Closed-walk bounds for the Γ-matrix Kitaev model on a 3/8-depleted simple cubic lattice, K = (1, 1)

Spins 3/2, each with five anticommuting Hermitian matrices Γ that square to 1, sit on an infinite simple cubic lattice with 3/8 of its sites removed. Its 3D cell has five sites (A, B1 to B4), and B2(1,0,0) is B2 shifted by (1,0,0) cells. Each cell's eight bonds form two symmetry classes:
class 1, K₁ = 1: B1–B2, B1–B2(1,0,0), B3–B4, B3–B4(−1,0,0) (making chains)
class 2, K₂ = 1: A–B1, A–B2(0,−1,0), A–B3, A–B4(0,0,1) (making four-arm stars)
A site uses a different Γ for each of its bonds in H = Σ K ΓᵢΓⱼ. Bound the ground-state energy per site, e, without assuming a flux sector.

Bounds are rounded outwards (lower ones down, upper ones up), and any percentage after “over” down. Gaps come from the printed bounds.

Kitaev's mapping turns H into free Majorana fermions with conserved bond signs uᵢⱼ = −uⱼᵢ = ±1. For the best signs, e = −⟨|ε|⟩/2, averaged over the eigenvalues ε of Mᵢⱼ = iKuᵢⱼ. Row sums show |ε| ≤ 4. The moments μₙ = ⟨εⁿ⟩ count closed walks, and odd loops cancel against their reverses. Let w₁, w₂, w₃, w₄, w₅, w₆ be the mean product of iu around these loops, from −1 (π flux) to 1:
w₁: A–B1–B2(1,0,0)–B1(1,0,0)–A(1,0,0)–B3(1,0,0)–B4–B3, four octagons a cell
w₂: A–B1–B2(1,0,0)–B1(1,0,0)–A(1,0,0)–B2(1,−1,0)–B1(0,−1,0)–B2(0,−1,0), two octagons a cell
w₃: A–B1–B2(1,0,0)–B1(1,0,0)–B2(2,0,0)–B1(2,0,0)–A(2,0,0)–B3(2,0,0)–B4(1,0,0)–B3(1,0,0)–B4–B3, four dodecagons a cell
w₄: A–B1–B2–A(0,1,0)–B4(0,1,1)–B3(0,1,1)–A(0,1,1)–B2(0,0,1)–B1(0,0,1)–A(0,0,1)–B3(0,0,1)–B4(0,0,1), four dodecagons a cell
w₅: A–B1–B2(1,0,0)–B1(1,0,0)–B2(2,0,0)–B1(2,0,0)–A(2,0,0)–B2(2,−1,0)–B1(1,−1,0)–B2(1,−1,0)–B1(0,−1,0)–B2(0,−1,0), two dodecagons a cell
w₆: A–B1–B2–A(0,1,0)–B4(0,1,1)–B3(1,1,1)–A(1,1,1)–B2(1,0,1)–B1(0,0,1)–A(0,0,1)–B3(0,0,1)–B4(0,0,1), two dodecagons a cell
With ΣK² = 4 at A and 3 at B1,
  μ₂ = 16/5
  μ₄ = 88/5
  μ₆ = 568/5
  μ₈ = 792 + (64/5)w₁ + (32/5)w₂
  μ₁₀ = 28896/5 + 288w₁ + 144w₂
  μ₁₂ = 217384/5 + (21408/5)w₁ + (10704/5)w₂ + (96/5)w₃ + (96/5)w₄ + (48/5)w₅ + (48/5)w₆

Cauchy–Schwarz gives e ≥ −√μ₂/2 ≥ −0.8945. An even polynomial that touches t = |ε| from above at 1 and 5/2 uses more:
  1475 + 2211t² − 272t⁴ + 16t⁶ − 3430t = (t − 1)²(2t − 5)²(59 + 28t + 4t²) ≥ 0.
Averaging gives 3430⟨|ε|⟩ ≤ 27903/5 for any flux. So e ≥ −27903/34300 > −0.8135.

For a trial sector, take u = 1 along each bond as listed, but −1 on B1–B2 and A(0,0,1)–B3(0,0,1), repeated by (1,1,−1), (1,0,1) and (0,1,0). Then w₁ = 0, w₂ = −1, w₃ = −1, w₄ = −1/2, w₅ = 1 and w₆ = 0, and this sector has μ₄ = 88/5 and μ₆ = 568/5. Hölder's inequality gives e ≤ −√(μ₂³/μ₄)/2 ≤ −0.6822, and polynomials under |ε| of degree 8, 12, 16, 20 and 32 give −0.7510, −0.7712, −0.7792, −0.7838 and −0.7896. An uncertified band sum is −0.7913.

Any even polynomial above |ε| on [0, 4] bounds e from below once every loop is given its worst flux. A linear program picks one of each degree, and Sturm's theorem checks it. The last two columns describe the uncertified optimum, and like the gap they use the loop relations.
degree | loop types | e ≥ | with loop relations | relative gap to −0.7896 | touches at t | w₁, w₂, w₃, w₄
2 | 0 | −0.8945 | −0.8945 | 13% | 1.8 | –
4 | 0 | −0.8613 | −0.8613 | 9.1% | 1.6, 4.0 | –
6 | 0 | −0.8128 | −0.8128 | 2.9% | 1.0, 2.6 | –
8 | 2 | −0.8108 | −0.8093 | 2.5% | 1.0, 2.5, 4.0 | −1, 1
10 | 2 | −0.7999 | −0.7990 | 1.2% | 0.8, 1.9, 2.7 | 0, −1
12 | 6 | −0.7999 | −0.7982 | 1.1% | 0.7, 1.9, 2.7, 4.0 | 0, −1, −1, −1
14 | 13 | −0.7993 | −0.7951 | 0.70% | 0.6, 1.6, 2.3, 2.8 | −0.33, −0.33, −0.33, −0.02
16 | 30 | −0.7993 | −0.7949 | 0.67% | 0.6, 1.5, 2.3, 2.8, 4.0 | −0.33, −0.33, −0.33, −0.33
18 | 76 | −0.7993 | −0.7946 | 0.63% | 0.6, 1.5, 2.1, 2.6, 2.8 | −0.33, −0.33, −0.33, −0.33
20 | 267 | −0.7993 | −0.7946 | 0.63% | 0.6, 1.5, 2.2, 2.7, 2.8 | −0.33, −0.33, −0.33, −0.33
Two loops of type 1 merge into one of type 2, whose sign is their product. That relation requires −2w₁ − w₂ ≤ 1. Without the relations, the optimum at degree 8 has w₁ = −1 and w₂ = −1, which makes the left side 3.

The best lower bound is the table's entry for degree 18 with loop relations, from a separate polynomial that isn't printed. So −0.7946 ≤ e ≤ −0.7896. At degree 20 with the loop relations, w₁ ≥ 0.41 would force e ≥ −0.7894, so over 29% of those octagons have π flux. The 0.005 between the bounds is too wide for this energy argument to fix the sign of w₁, w₂ or w₃. Only w₁, w₂ and w₃ were tested in this way.